Exactly solvable pieces for the spin-1/2 Heisenberg model on the line graph of the CdSO₄ net, J = (3/4, 1/4, 1)

Spins 1/2 sit on the infinite line graph of the CdSO₄ net (a site on each of its bonds, with two sites joined if those bonds meet). Its 3D cell has four sites (A1, A2, B1, B2), and B1(−1,0,0) is B1 shifted by (−1,0,0) cells. Each cell's twelve bonds form three symmetry classes:
class 1, J₁ = 3/4: A1–B1, A1–B1(−1,0,0), A1–B2(0,0,−1), A1–B2(−1,0,−1), A2–B1, A2–B1(0,1,0), A2–B2, A2–B2(0,1,0) (making a connected net)
class 2, J₂ = 1/4: A1–A1(1,0,0), A2–A2(0,1,0) (making chains)
class 3, J₃ = 1: B1–B2, B1–B2(0,0,−1) (making chains)
H = Σ J Sᵢ·Sⱼ counts each bond once, with ħ = 1. Bound the ground-state energy per site, e.

Decimal bounds are rounded outwards (lower ones down, upper ones up). Gaps and percentages come from the printed numbers.

Let cₖ be the mean of ⟨S·S⟩ over class k. The classes have 2, 1/2 and 1/2 bonds per site, so e = (3/2)c₁ + (1/8)c₂ + (1/2)c₃. An operator inequality on a small piece, averaged over its symmetry copies, constrains c₁, c₂ and c₃ in any state. Minimizing e under such constraints gives a lower bound. A piece's sites are numbered as listed, and a sum of spins shares its letter with its quantum number.

Single bonds allow −3/4 ≤ c₁, c₂, c₃ ≤ 1/4, so e ≥ −51/32, with the optimum c = (−3/4, −3/4, −3/4).

Stars.
(a) On the four-arm star {A1, B1, B1(−1,0,0), B2(0,0,−1), B2(−1,0,−1)}, K = S₂+S₃+S₄+S₅ and T = S₁+K give S₁·K = (1/2)T(T+1) − (1/2)K(K+1) − 3/8, with minimum −3/2 at (K, T) = (2, 3/2) (next −1 at (1, 1/2), then 0 at (0, 1/2)). Its four bonds of class 1 give 4c₁ ≥ −3/2, which the last optimum's −3 violates.
(b) On the six-arm star {A1, B1, A1(1,0,0), A1(−1,0,0), B1(−1,0,0), B2(0,0,−1), B2(−1,0,−1)}, K = S₂+…+S₇ and T = S₁+K give S₁·K = (1/2)T(T+1) − (1/2)K(K+1) − 3/8, with minimum −2 at (K, T) = (3, 5/2) (next −3/2 at (2, 3/2), then −1 at (1, 1/2)). Its bonds 1–2, 1–5, 1–6, 1–7 (class 1) and 1–3, 1–4 (class 2) give 4c₁ + 2c₂ ≥ −2, which the last optimum's −9/2 violates.
(c) The six-arm star {B1, A1, A2, B2, A1(1,0,0), A2(0,−1,0), B2(0,0,−1)} has the levels of (b). Its bonds 1–2, 1–3, 1–5, 1–6 (class 1) and 1–4, 1–7 (class 3) give 4c₁ + 2c₃ ≥ −2, which the last optimum's −9/2 violates.
By (a), (b) and (c), e = (1/16)(4c₁) + (1/16)(4c₁ + 2c₂) + (1/4)(4c₁ + 2c₃) ≥ −3/32 − 1/8 − 1/2 = −23/32, now at c = (−3/8, −1/4, −1/4).

Simplices.
(d) On the triangle {A1, B1, A1(1,0,0)}, T = S₁+S₂+S₃ gives S₁·S₂ + S₁·S₃ + S₂·S₃ = (1/2)T(T+1) − 9/8, with minimum −3/4 at T = 1/2 (next 3/4 at 3/2). Its bonds 1–2, 2–3 (class 1) and 1–3 (class 2) give 2c₁ + c₂ ≥ −3/4, which the last optimum's −1 violates.
(e) The triangle {A2, B1, B2} has the levels of (d). Its bonds 1–2, 1–3 (class 1) and 2–3 (class 3) give 2c₁ + c₃ ≥ −3/4, which the last optimum's −1 violates.
By (a), (d) and (e), e = (1/16)(4c₁) + (1/8)(2c₁ + c₂) + (1/2)(2c₁ + c₃) ≥ −3/32 − 3/32 − 3/8 = −9/16, now at c = (−3/8, 0, 0).

Complete multipartite pieces gain nothing, as c = (−3/8, 0, 0) still satisfies both inequalities kept for these pieces: 2c₁ + c₂ + c₃ ≥ −2, from equal weights on the square {A1, B1, A1(1,0,0), B2(0,0,−1)} (opposite corners first); and 4c₁ ≥ −2, from equal weights on the square {A1, A1(1,0,0), B1, B2(0,0,−1)} (opposite corners first).

Pieces with weighted inner bonds.
(f) On the bow tie {A1, B1, B2(0,0,−1), B1(−1,0,0), B2(−1,0,−1)}, K = S₂+S₃, L = S₄+S₅, M = K+L and T = S₁+M give 2S₁·M + S₄·S₅ + S₂·S₃ = T(T+1) − M(M+1) + (1/2)L(L+1) + (1/2)K(K+1) − 9/4, with minimum −5/2 at (K, L, M, T) = (0, 1, 1, 1/2) and (1, 1, 2, 3/2) (next −3/2 at (0, 0, 0, 1/2) and (1, 1, 1, 1/2)), up to swapping like groups of sites. Its bonds 1–2, 1–3, 1–4, 1–5 (class 1) and 2–3, 4–5 (class 3), counted with their weights, give 8c₁ + 2c₃ ≥ −5/2, which the last optimum's −3 violates.
(g) On the 7-site piece {B1, A1, A1(1,0,0), B2(0,0,−1), A2, B2, A2(0,−1,0)}, K = S₂+S₃+S₄, L = S₅+S₆+S₇, M = K+L and T = S₁+M give 3S₁·M + S₅·S₆ + S₅·S₇ + S₆·S₇ + S₂·S₃ + S₂·S₄ + S₃·S₄ = (3/2)T(T+1) − (3/2)M(M+1) + (1/2)L(L+1) + (1/2)K(K+1) − 27/8, with minimum −9/2 at (K, L, M, T) = (1/2, 1/2, 1, 1/2), (1/2, 3/2, 2, 3/2) and (3/2, 3/2, 3, 5/2) (next −3 at (1/2, 3/2, 1, 1/2) and (3/2, 3/2, 2, 3/2)), up to swapping like groups of sites. Its eight class-1, two class-2 and two class-3 bonds, counted with their weights, give 16c₁ + 2c₂ + 6c₃ ≥ −9/2, which the last optimum's −6 violates.
By (f) and (g), e = (1/16)(8c₁ + 2c₃) + (1/16)(16c₁ + 2c₂ + 6c₃) ≥ −5/32 − 9/32 = −7/16, now at c = (−5/16, 1/4, 0).

Trial states give upper bounds.
Point the spins in a plane, with A1 at 0°, A2 at 0°, B1 at 135°, B2 at 225° in every cell. Then c₁ = (1/4)cos 135°, c₂ = (1/4)cos 0° and c₃ = (1/4)cos 90°, so e ≤ −0.2339.
Put B1 and B2 down and A1 and A2 up in every cell. Then 8 of 8, 0 of 2 and 0 of 2 bonds are antiparallel, so c = (−1/4, 1/4, 1/4) and e ≤ −7/32 = −0.21875.
On each antiparallel bond, with i up and j down, now apply exp(−2iθ SˣᵢSʸⱼ), and write s = sin θ, u = cos θ. These gates commute, and a partner of spin S shortens a site's mean spin by u^(2S). Summing 2S over a site's partners gives m = 4. With g = uᵐ⁻¹, a gated bond's ⟨S·S⟩ is multiplied by gᵢgⱼ + s(gᵢ + gⱼ), and any other's by u^(2S) for each partner that its ends don't share:
  c₁ = −(1/4)u⁶ − (1/2)su³
  c₂ = (1/4)u⁴
  c₃ = (1/4)u⁴
At s = 0.33, c ≈ (−0.3157, 0.1985, 0.1985) and e ≤ −0.3494.
Or isolate the tetrahedra {A1, A1(1,0,0), B1, B2(0,0,−1)} and {A2, A2(0,1,0), B1(0,1,0), B2(0,1,0)}, repeated by (1,1,0), (1,−1,0) and (0,0,1). Rotation-averaged ground states make all other bonds vanish. On {A1, A1(1,0,0), B1, B2(0,0,−1)}, K = S₁+S₂, L = S₃+S₄ and T = K+L give (3/4)K·L + S₃·S₄ + (1/4)S₁·S₂ = (3/8)T(T+1) + (1/8)L(L+1) − (1/4)K(K+1) − 15/16, with minimum −19/16 at (K, L, T) = (1, 1, 0). So e ≤ (−2 × 19/16)/8 = −19/64 < −0.2968.

Each row keeps the pieces above it, except in the last column. Gaps run from the exact fractions above to the −0.3494 of the gated state, relative to its magnitude.
pieces added | inequalities kept for these pieces (the strongest for each left side) | e ≥ | gap | e ≥ from these and single bonds
single bonds | 6 | −1.5938 | 356% | −1.5938
stars | 11 | −0.7188 | 106% | −0.7188
simplices | 3 | −0.5625 | 61% | −0.5938
complete multipartite pieces | 2 | −0.5625 | 61% | −1.1563
pieces with weighted inner bonds | 72 | −0.4375 | 25% | −0.4375
The last column also rests on:
  for simplices, e = (1/8)(−c₂) + (1/4)(2c₁ + c₂) + (1/2)(2c₁ + c₃) ≥ −1/32 − 3/16 − 3/8 = −19/32
  for complete multipartite pieces, e = (3/8)c₃ + (1/8)(2c₁ + c₂ + c₃) + (5/16)(4c₁) ≥ −9/32 − 1/4 − 5/8 = −37/32
Of the inequalities kept in all rows together, 79 aren't printed above, as no bound in the table needs them.

So −0.4375 ≤ e ≤ −0.3494. The gated state leaves slack 0.3714 in (f) and 1.0368 in (g). Multiplied by 1/16 and 1/16, that is 26% and 74% of the gap of 0.0881. With e ≤ −0.3494, single bonds and the lettered inequalities force −0.375 ≤ c₁ ≤ 0.052; c₂ ≥ −0.705.

Varying J₁ alone also uses:
  2c₂ ≥ −1, from equal weights on the two-arm star {A1, A1(1,0,0), A1(−1,0,0)}
  2c₃ ≥ −1, from equal weights on the two-arm star {B1, B2, B2(0,0,−1)}
  8c₁ + 2c₂ ≥ −5/2, from weights 2 (1–2, 1–3, 1–4, 1–5) and 1 (2–3, 4–5) on the bow tie {B1, A1, A1(1,0,0), A2, A2(0,−1,0)}
  6c₁ + 4c₃ ≥ −5/2, from weights 2 (1–2, 1–3, 1–4, 1–5) and 1 (2–3, 4–5) on the bow tie {B1, A1, B2(0,0,−1), A2, B2}
The bound is then a broken line:
J₁ | optimal c | e ≥
0 to 1/2 | (−1/32, −1/2, −1/2) | −5/16 − (1/16)J₁
1/2 to 19/32 | (−1/12, −1/12, −1/2) | −25/96 − (1/6)J₁
19/32 to 2/3 | (−5/28, 1/4, −5/14) | −33/224 − (5/14)J₁
2/3 to 3/4 | (−5/16, 1/4, 0) | 1/32 − (5/8)J₁
3/4 to 5/4 | (−11/32, 1/8, 1/8) | 5/64 − (11/16)J₁
5/4 to 2 | (−3/8, 1/4, 1/4) | 5/32 − (3/4)J₁